Two coupled potential curves

(a) A particle on the line with two internal states has H = −d²/dx² + [[V₁, C], [C, V₂]] (ħ²/2m = 1), with V₁ = x² + 2x, V₂ = x² + 1 and C = 2. Enclose its lowest energy E₀.
(b) As in (a), with V₂ = x² + 2.

Bounds are rounded outwards (lower ones down, upper ones up). Gaps and percentages come from the rounded numbers as printed.

(a) Each channel obeys −d²/dx² ≥ W′ − W² with a W of its own. So with Uᵢ = Vᵢ + Wᵢ′ − Wᵢ², H ≥ E if U₁ > E and (U₁ − E)(U₂ − E) ≥ C² everywhere.

The uncoupled oscillators' W₁ = x + 1 and W₂ = x give the constants 0 and 2, so E₀ ≥ 1 − √(1² + 4) = 1 − √5 > −1.2361.

Take W₁ = W₂ = 7x/8 + 13/20, and E = −19/16. Then
  U₁ − E = 15x²/64 + 69x/80 + 41/25 = (15/64)(x + 46/25)² + 1693/2000
  U₂ − E = 15x²/64 − 91x/80 + 66/25
  (U₁ − E)(U₂ − E) − C² = 225x⁴/4096 − 33x³/512 + 141x²/6400 + 823x/2000 + 206/625 = (225/4096)(x + 4/5)²(x − 104/75)² + (1/8)(x + 34/25)² + 77/2500
so E₀ ≥ −19/16 = −1.1875.

Upper bound. Put exp(−a(x − bᵢ)²/2) in channel i, with overlap exp(−a(b₁ − b₂)²/4). For a = 1, b₁ = −5/6 and b₂ = −1/2, the channels' energies are 1/2 + 1/2 − 35/36 = 1/36 and 1/2 + 1/2 + 5/4 = 9/4, and their coupling is 2e^(−1/36). So E₀ ≤ 41/36 − √((10/9)² + 4e^(−1/18)) < −1.1012.

So −1.1875 ≤ E₀ ≤ −1.1012, a gap of 9.1% of the height above the lower adiabatic curve's minimum (0.944). Numerically (uncertified) E₀ ≈ −1.10264. On the same scale the lower bounds −1.2361 and −1.1875 miss it by 14% and 9.0%, and the upper by 0.15%.

(b) The uncoupled oscillators' W₁ = x + 1 and W₂ = x give the constants 0 and 3, so E₀ ≥ 3/2 − √((3/2)² + 4) = −1.

Take W₁ = W₂ = 9x/10 + 23/30, and E = −24/25. Then
  U₁ − E = 19x²/100 + 31x/50 + 229/180 = (19/100)(x + 31/19)² + 6553/8550
  U₂ − E = 19x²/100 − 69x/50 + 589/180
  (U₁ − E)(U₂ − E) − C² = 361x⁴/10000 − 361x³/2500 + 353x²/45000 + 1229x/4500 + 5281/32400 = (361/10000)(x² − 2x − 2)² + (353/45000)(x − 1)² + 8707/810000
so E₀ ≥ −24/25 = −0.96.

For a = 1, b₁ = −7/8 and b₂ = −5/8, the channels' energies are 1/2 + 1/2 − 63/64 = 1/64 and 1/2 + 1/2 + 153/64 = 217/64, and their coupling is 2e^(−1/64). So E₀ ≤ 109/64 − √((27/16)² + 4e^(−1/32)) < −0.890.

So −0.960 ≤ E₀ ≤ −0.890, a gap of 7.3% of the height above the lower adiabatic curve's minimum (0.961). Numerically (uncertified) E₀ ≈ −0.8911. On the same scale the lower bounds −1.000 and −0.960 miss it by 11% and 7.2%, and the upper by 0.11%.